6 bosons with Coulomb, linear and harmonic forces in 2D

In the 2D continuum (ħ = 1), 6 bosons have H = Σ pᵢ²/2 + Σ (−1/rᵢⱼ + rᵢⱼ + rᵢⱼ²), with 15 pairs. Bound the lowest energy E at zero total momentum.

Final and intermediate bounds are rounded outwards (lower ones down, upper ones up), with their coefficients rounded in the safe direction. Gaps come from the printed numbers.

1. Hall and Post's identity. At zero total momentum Σ pᵢ² = Σ (pᵢ − pⱼ)²/6, so H is 1/3 of a sum over pairs of h = −∇² − 3/r + 3r + 3r².

2. A Coulomb envelope. Positive powers of r are convex in 1/r, so they lie above their tangents, and −∇² − g/r ≥ −g²/(2ℓ + 1)² at angular momentum ℓ.
Touching at r = 0.16, h ≥ −∇² + 1.1904 − 3.101376/r ≥ 1.1904 − 3.101376²/1 ≥ −8.429.
So E ≥ 5(−8.429) ≥ −42.15.

3. Local energies. If φu > 0 and Q = r(h − ε)(φu)/φ ≥ 0, then h ≥ ε at that angular momentum, by Barta's inequality. The polynomial u is the series solution of Q = 0, cut off and rounded down.
ε = −7.90, φ = exp(−3.2r − 0.43r²): Q = −ru″ − (1 − 6.4r − 1.72r²)u′ + (0.2 − 0.62r − 2.504r² + 2.2604r³)u.
Then u = 1 + 0.2r gives Q ≥ 0.7r − 2.29r² + 1.75r³ + 0.452r⁴ ≥ r(r − 0.55)²(2.24 + 0.452r), term by term.
ε = −7.659, φ = exp(−3.8r − 0.43r²): Q = −ru″ − (1 − 7.6r − 1.72r²)u′ + (0.8 − 5.061r − 3.536r² + 2.2604r³)u.
Then u = 1 + 0.8r + 0.4147r² gives Q ≥ 0.0002r + 0.4264r² − 1.2407r³ + 0.34194r⁴ + 0.93738r⁵ ≥ r²(r − 0.554)²(1.380 + 0.93738r), term by term.
The first polynomial gives E ≥ 5(−7.90) = −39.5, and the last E ≥ 5(−7.659) ≥ −38.30.

4. A trial state. With all 6 in exp(−r²/2), the relative motion has the oscillator energy 5, half of it kinetic, and Σ⟨1/rᵢⱼ⟩ = 15·√(π/2) ≥ 18.799, Σ⟨rᵢⱼ⟩ = 15·√(π/2) ≤ 18.800 and Σ⟨rᵢⱼ²⟩ = 15·2 = 30.

5. The upper bound. Stretching that state by t gives ⟨H⟩ ≤ 5/(2t²) − 18.799/t + 18.8t + 30t². At t = 0.24, E ≤ −28.68.

Result: −38.30 ≤ E ≤ −28.68. Relative to the trial state's kinetic energy, (5/2)/0.24² ≈ 43.4, the gaps are 31.0% (Coulomb envelope), 24.9% (first polynomial) and 22.2% (last polynomial). The pair's numerical solution, which guided each ε, would give −38.16 (uncertified).

Second case. 6 bosons have H = Σ pᵢ²/2 + Σ (−2/rᵢⱼ + rᵢⱼ + rᵢⱼ²/4), with 15 pairs.

1. Hall and Post's identity. At zero total momentum Σ pᵢ² = Σ (pᵢ − pⱼ)²/6, so H is 1/3 of a sum over pairs of h = −∇² − 6/r + 3r + 3r²/4.

2. A Coulomb envelope.
Touching at r = 0.08, h ≥ −∇² + 0.4944 − 6.019968/r ≥ 0.4944 − 6.019968²/1 ≥ −35.75.
So E ≥ 5(−35.75) = −715/4 ≥ −178.8.

3. Local energies.
ε = −37.2, φ = exp(−6.1r − 0.21r²): Q = −ru″ − (1 − 12.2r − 0.84r²)u′ + (0.1 + 0.83r − 2.124r² + 0.5736r³)u.
Then u = 1 + 0.1r gives Q ≥ 2.06r − 1.96r² + 0.361r³ + 0.0573r⁴ ≥ r(r − 1.88)²(0.5764 + 0.0573r), term by term.
ε = −35.55, φ = exp(−6.1r − 0.21r²): Q = −ru″ − (1 − 12.2r − 0.84r²)u′ + (0.1 − 0.82r − 2.124r² + 0.5736r³)u.
Then u = 1 + 0.1r + 0.10r² gives Q ≥ 0.01r + 0.328r² + 0.447r³ − 0.156r⁴ + 0.0573r⁵ ≥ 0, as 0.156² ≤ 4·0.447·0.0573.
The first polynomial gives E ≥ 5(−37.2) = −186, and the last E ≥ 5(−35.55) = −711/4 ≥ −177.8.

4. A trial state. As in the last case.

5. The upper bound. Stretching that state by t gives ⟨H⟩ ≤ 5/(2t²) − 37.598/t + 18.8t + 15t²/2. At t = 0.13, E ≤ −138.7.

Result: −177.8 ≤ E ≤ −138.7. Relative to the trial state's kinetic energy, (5/2)/0.13² ≈ 148, the gaps are 27.1% (Coulomb envelope), 32.0% (first polynomial) and 26.4% (last polynomial). The pair's numerical solution would give −177.4 (uncertified).

Third case. 6 bosons have H = Σ pᵢ²/2 + Σ (1/rᵢⱼ + 2rᵢⱼ + rᵢⱼ²/2), with 15 pairs.

1. Hall and Post's identity. At zero total momentum Σ pᵢ² = Σ (pᵢ − pⱼ)²/6, so H is 1/3 of a sum over pairs of h = −∇² + 3/r + 6r + 3r²/2.

2. A Coulomb envelope.
Touching at r = 0.68, h ≥ −∇² + 10.2408 − 0.717696/r ≥ 10.2408 − 0.717696²/1 ≥ 9.7257.
So E ≥ 5·9.7257 ≥ 48.628.

3. Local energies.
ε = 11.7, φ = exp(−r − 0.48r²): Q = −ru″ − (1 − 2r − 1.92r²)u′ + (4 − 10.78r + 4.08r² + 0.5784r³)u.
Then u = 1 + 4r gives Q ≥ 13.22r − 31.36r² + 16.89r³ + 2.313r⁴ ≥ r(r − 0.798)²(20.58 + 2.313r), term by term.
ε = 12.2, φ = exp(−1.6r − 0.48r²): Q = −ru″ − (1 − 3.2r − 1.92r²)u′ + (4.6 − 12.84r + 2.928r² + 0.5784r³)u.
Then u = 1 + 4.6r + 5.76r² gives Q ≥ 16.05r² − 37.80r³ + 19.52r⁴ + 3.331r⁵ ≥ r²(r − 0.8032)²(24.870 + 3.331r), term by term.
ε = 12.34, φ = exp(−2.1r − 0.48r²): Q = −ru″ − (1 − 4.2r − 1.92r²)u′ + (5.1 − 14.83r + 1.968r² + 0.5784r³)u.
Then u = 1 + 5.1r + 8.15r² + 5.12r³ gives Q ≥ 0.072r² + 11.67r³ − 27.45r⁴ + 14.79r⁵ + 2.961r⁶ ≥ r³(r − 0.76)²(19.2 + 2.961r), term by term.
ε = 12.42, φ = exp(−2.5r − 0.48r²): Q = −ru″ − (1 − 5r − 1.92r²)u′ + (5.5 − 16.75r + 1.2r² + 0.5784r³)u.
Then u = 1 + 5.5r + 10.25r² + 8.723r³ + 3.354r⁴ gives Q ≥ 0.003r² + 0.0084r³ + 5.1424r⁴ − 14.025r⁵ + 9.0701r⁶ + 1.9399r⁷ ≥ r⁴(r − 0.65)²(11.5 + 1.9399r), term by term.
The first polynomial gives E ≥ 5·11.7 = 58.5, and the last E ≥ 5·12.42 = 62.1.

4. A trial state. With all 6 in exp(−r²/2), the relative motion has the oscillator energy 5, half of it kinetic, and Σ⟨1/rᵢⱼ⟩ = 15·√(π/2) ≤ 18.800, Σ⟨rᵢⱼ⟩ = 15·√(π/2) ≤ 18.800 and Σ⟨rᵢⱼ²⟩ = 15·2 = 30.

5. The upper bound. Stretching that state by t gives ⟨H⟩ ≤ 5/(2t²) + 18.8/t + 37.6t + 15t². At t = 0.674, E ≤ 65.553.

Result: 62.1 ≤ E ≤ 65.553. Relative to the trial state's kinetic energy, (5/2)/0.674² ≈ 5.50, the gaps are 308% (Coulomb envelope), 128% (first polynomial) and 62.8% (last polynomial). The pair's numerical solution would give 62.650 (uncertified).